9 repelling beads joined by 11 springs

Classical beads a to i move in three dimensions. Each of the springs ab, ag, bc, bi, cd, ch, de, ef, eh, fg, hi has the energy r²/2, and each of the 36 pairs of beads adds −ln r, r being their distance. Springs can cross. Enclose the lowest energy E₀.

Bounds are rounded outwards (lower ones down, upper ones up), the best c down, and energies in other dimensions up. Gaps come from the printed bounds.

For any w > 0, −ln r ≥ m(w) − wr²/2 with m = (1 + ln w)/2, and equality at w = 1/r². Giving each pair a weight w leaves Σ m(w) plus a quadratic form in the positions, with the matrix Ω = L − L(w), where L is the springs' graph Laplacian and L(w) that of the weights. So Ω ⪰ 0 proves E₀ ≥ Σ m(w).

Equal weights. The degrees are 2, 3, 3, 2, 3, 2, 2, 3, 2, and det(λ − L) = λ(λ − 1)(λ − 3)³(λ² − 5λ + 3)(λ² − 7λ + 9). Its lowest nonzero root, 0.6972, must cover the eigenvalue 9w of L(w), so w = 0.07746 (rounded down) and E₀ ≥ −28.05.

Paths. There are 11, 13, 12 pairs at graph distances D = 1, 2, 3. Try w = c/D². By Cauchy–Schwarz a pair's r² is at most D times the sum of r² along a shortest path, so it loads each spring there by c/D, shared equally among such paths. The loads, divided by c, are
ab ef: 1 + 3/2 + 5/3 = 4.1667
bc eh: 1 + 3/2 + (7/2)/3 = 3.6667
ag fg: 1 + 2/2 + 4/3 = 3.3333
cd hi: 1 + 2/2 + (5/2)/3 = 2.8333
bi de: 1 + 2/2 + (13/6)/3 = 2.7222
ch: 1 + 2/2 + (5/3)/3 = 2.5556
Loads up to 1 keep Ω ⪰ 0, so c ≈ 0.2400. The unrounded c gives m ≈ −0.2136, −0.9067, −1.3122 and E₀ ≥ −29.89. Testing Ω directly allows c = 0.3441, for −23.40.

Free weights. E is convex in the Gram matrix of the beads, so its minimum in 8 dimensions is easy to find, and its unrounded distances give the best w, here rounded down.
pairs | D | r | w | m
ab ef | 1 | 2.190 | 0.208 | −0.2851
ag fg | 1 | 1.767 | 0.32 | −0.0697
bc eh | 1 | 2.034 | 0.241 | −0.2115
bi de | 1 | 1.540 | 0.421 | 0.0674
cd hi | 1 | 1.694 | 0.348 | −0.0278
ch | 1 | 1.186 | 0.71 | 0.3288
ac fh | 2 | 3.744 | 0.0713 | −0.8204
af | 2 | 2.939 | 0.115 | −0.5814
ai df | 2 | 3.565 | 0.0786 | −0.7717
bd ei | 2 | 3.506 | 0.0813 | −0.7548
bg eg | 2 | 3.550 | 0.0793 | −0.7673
bh ce | 2 | 2.212 | 0.204 | −0.2948
ci dh | 2 | 2.049 | 0.238 | −0.2177
ad fi | 3 | 4.658 | 0.046 | −1.0396
ae bf | 3 | 3.770 | 0.0703 | −0.8275
ah cf | 3 | 3.845 | 0.0676 | −0.8471
be | 3 | 3.205 | 0.0973 | −0.6650
cg gh | 3 | 4.470 | 0.05 | −0.9979
dg gi | 3 | 4.772 | 0.0439 | −1.0629
di | 3 | 3.567 | 0.0785 | −0.7723
Ω has the diagonal 1.023, 1.598, 1.07, 0.665, 1.598, 1.023, 1.014, 1.07, 0.665, and exact elimination finds only the positive pivots 1.02, 0.985, 0.562, 0.07, 0.176, 0.116, 0.0009, 0.008. So E₀ ≥ −19.547. Weights of 14 digits (<0.01 s) give −19.523135, and with the best of 150 descents in 3D,
−19.523135 ≤ E₀ ≤ −19.523134.

Relative to the spring energy, which the virial theorem fixes at 18, the gap is 47% with equal weights, 58% with paths, 22% with the best c and under 0.0001% with free weights. The relaxed optimum spans 3 dimensions (numerically), with Σx² = 25.3, 14.8, 1.74 along its principal axes. The best energies found in 1D (−12.9051) and in 2D (−19.1089) obey the same bound.